Bounds on the width of the lowest band of a planar rotor in the potential −cos φ + 6 cos 6φ

A planar rotor has H = (n − g)² + V in units of its rotational constant, with V = −cos φ + 6 cos 6φ and n = −i d/dφ on functions of period 2π. A flux of g quanta threads its ring. Bound the width of the lowest band, Δ, which is the ground energy at g = ½ minus that at g = 0.

Bounds, including derived ones, are rounded outwards (lower ones down, upper ones up). The relative width of Δ's interval comes from the printed numbers.

Gauging g away makes ψ periodic at g = 0 and antiperiodic at g = ½. Let E₀ be the lowest periodic level, and E₊ and E₋ the lowest even and odd antiperiodic ones, so that Δ = min(E₊, E₋) − E₀. In z = cos φ, V = 192z⁶ − 288z⁴ + 108z² − z − 6. Each of these states has the sign of a known function G, so μₜ = ∫zᵗ Gψ dφ are moments of a positive measure (Handy and Bessis). Write (H − E)Gh = GR, with primes for d/dz. Then ∫GRψ = 0 for h = zᵗ is their recursion, and their Hankel minors are nonnegative.
For E₀, with G = 1 and μ₀ = 1:
  R = (z² − 1)h″ + zh′ + (192z⁶ − 288z⁴ + 108z² − z − 6 − E)h
  192μₜ₊₆ − 288μₜ₊₄ + 108μₜ₊₂ − μₜ₊₁ + [(t² − 6) − E]μₜ − t(t − 1)μₜ₋₂ = 0
  μ₆ = (6 + E + μ₁ − 108μ₂ + 288μ₄)/192
  μ₇ = (5μ₁ + Eμ₁ + μ₂ − 108μ₃ + 288μ₅)/192
  μ₈ = (22 + 3E + 3μ₁ − 320μ₂ + 2Eμ₂ + 2μ₃ + 648μ₄)/384
  μ₄μ₆ − μ₅² = (6μ₄ + Eμ₄ + μ₁μ₄ − 108μ₂μ₄ + 288μ₄² − 192μ₅²)/192 ≥ 0
For E₊, with G = cos(φ/2) and μ₀ = 1:
  R = (z² − 1)h″ + (2z − 1)h′ + (192z⁶ − 288z⁴ + 108z² − z − 5.75 − E)h
  192μₜ₊₆ − 288μₜ₊₄ + 108μₜ₊₂ − μₜ₊₁ + [0.25(4t² + 4t − 23) − E]μₜ − tμₜ₋₁ − t(t − 1)μₜ₋₂ = 0
  μ₆ = (23 + 4E + 4μ₁ − 432μ₂ + 1152μ₄)/768
  μ₇ = (4 + 15μ₁ + 4Eμ₁ + 4μ₂ − 432μ₃ + 1152μ₅)/768
  μ₈ = (85 + 12E + 28μ₁ − 1298μ₂ + 8Eμ₂ + 8μ₃ + 2592μ₄)/1536
  μ₄μ₆ − μ₅² = (23μ₄ + 4Eμ₄ + 4μ₁μ₄ − 432μ₂μ₄ + 1152μ₄² − 768μ₅²)/768 ≥ 0
For E₋, with G = sin(φ/2) and μ₀ = 1:
  R = (z² − 1)h″ + (2z + 1)h′ + (192z⁶ − 288z⁴ + 108z² − z − 5.75 − E)h
  192μₜ₊₆ − 288μₜ₊₄ + 108μₜ₊₂ − μₜ₊₁ + [0.25(4t² + 4t − 23) − E]μₜ + tμₜ₋₁ − t(t − 1)μₜ₋₂ = 0
  μ₆ = (23 + 4E + 4μ₁ − 432μ₂ + 1152μ₄)/768
  μ₇ = (−4 + 15μ₁ + 4Eμ₁ + 4μ₂ − 432μ₃ + 1152μ₅)/768
  μ₈ = (85 + 12E − 4μ₁ − 1298μ₂ + 8Eμ₂ + 8μ₃ + 2592μ₄)/1536
  μ₄μ₆ − μ₅² = (23μ₄ + 4Eμ₄ + 4μ₁μ₄ − 432μ₂μ₄ + 1152μ₄² − 768μ₅²)/768 ≥ 0

An h with R > 0 contradicts this, and so excludes E. For G = 1 and E = −0.3,
  h = z⁸ + 50z⁷ + 70z⁶ − 63z⁵ − 106z⁴ + 12z³ + 37.2z² − 9.2z − 14.5
  h′ = 8z⁷ + 350z⁶ + 420z⁵ − 315z⁴ − 424z³ + 36z² + 74.4z − 9.2
  h″ = 56z⁶ + 2100z⁵ + 2100z⁴ − 1260z³ − 1272z² + 72z + 74.4
  R = 192z¹⁴ + 9600z¹³ + 13152z¹² − 26496z¹¹ − 40404z¹⁰ + 25847z⁹ + 45238.7z⁸ − 9931.4z⁷ − 22817.6z⁶ + 735.7z⁵ + 4989.8z⁴ + 268.8z³ − 348.04z² − 14.26z + 8.25
R is positive for −1 < z < 1, with minimum 0.11 at z ≈ −0.270. Here h < 0, so the local energy E + R/h is below E, and E₀ < −0.3.
For G = cos(φ/2) and E = −1.8,
  h = −z⁶ − 2z⁵ + 3.7z⁴ + 0.5z³ − 1.1z² − 0.37z + 0.597
  h′ = −6z⁵ − 10z⁴ + 14.8z³ + 1.5z² − 2.2z − 0.37
  h″ = −30z⁴ − 40z³ + 44.4z² + 3z − 2.2
  R = −192z¹² − 384z¹¹ + 998.4z¹⁰ + 672z⁹ − 1384.8z⁸ − 430.04z⁷ + 794.974z⁶ + 110.76z⁵ − 191.851z⁴ − 9.635z³ + 16.691z² − 0.6755z + 0.21185
R is positive for −1 < z < 1, with minimum 0.0023 at z ≈ 0.873. As h > 0 too, the local energy E + R/h exceeds E, and E₊ > −1.8 (Barta).
The table has the best bounds found as more moments are used, each with an exactly checked h. Diagonalization guides the search for E.

moments up to | E₀ | E₊ | E₋ | Δ | seconds
z⁶ | [−6.89, 7.05] | [−6.66, 7.31] | [−6.64, 7.27] | ≤ 14.2 | 0.2
z⁸ | [−6.41, 5.69] | [−6.38, 5.67] | [−5.45, 6.60] | ≤ 12.1 | 0.2
z¹⁰ | [−6.41, 5.64] | [−6.19, 5.58] | [−5.26, 6.51] | ≤ 12.0 | 0.2
z¹² | [−1.71, 0.59] | [−1.50, 0.28] | [−0.88, 0.92] | ≤ 1.99 | 0.2
z¹⁶ | [−1.39, −0.37] | [−1.32, −0.38] | [−0.40, 0.55] | ≤ 1.01 | 0.3
z²⁰ | [−0.898, −0.875] | [−0.872, −0.848] | [0.061, 0.085] | [0.003, 0.050] | 0.4
z²⁴ | [−0.8883, −0.8847] | [−0.8608, −0.85975] | [0.0719, 0.0742] | [0.02390, 0.02855] | 0.6
z²⁸ | [−0.88661, −0.88639] | [−0.86031, −0.86012] | [0.07284, 0.07304] | [0.02608, 0.02649] | 0.9
z³² | [−0.8865014, −0.8865001] | [−0.8602177, −0.8602164] | [0.0729429, 0.0729442] | [0.0262824, 0.0262850] | 1

The last interval for Δ has a width of 9.9×10⁻⁵ times its midpoint. At g = ½ the ground state is even about φ = 0 in this gauge, and the first excitation energy lies in [0.9331593, 0.9331619].

The same method gives Δ as the moment of inertia is scaled, with V and the unit of energy kept.

factor | Δ
0.5 | [0.16741, 0.16760]
1 | [0.0262824, 0.0262850]
2 | [0.00119643, 0.00119661]
3 | [0.00006236, 0.00006327]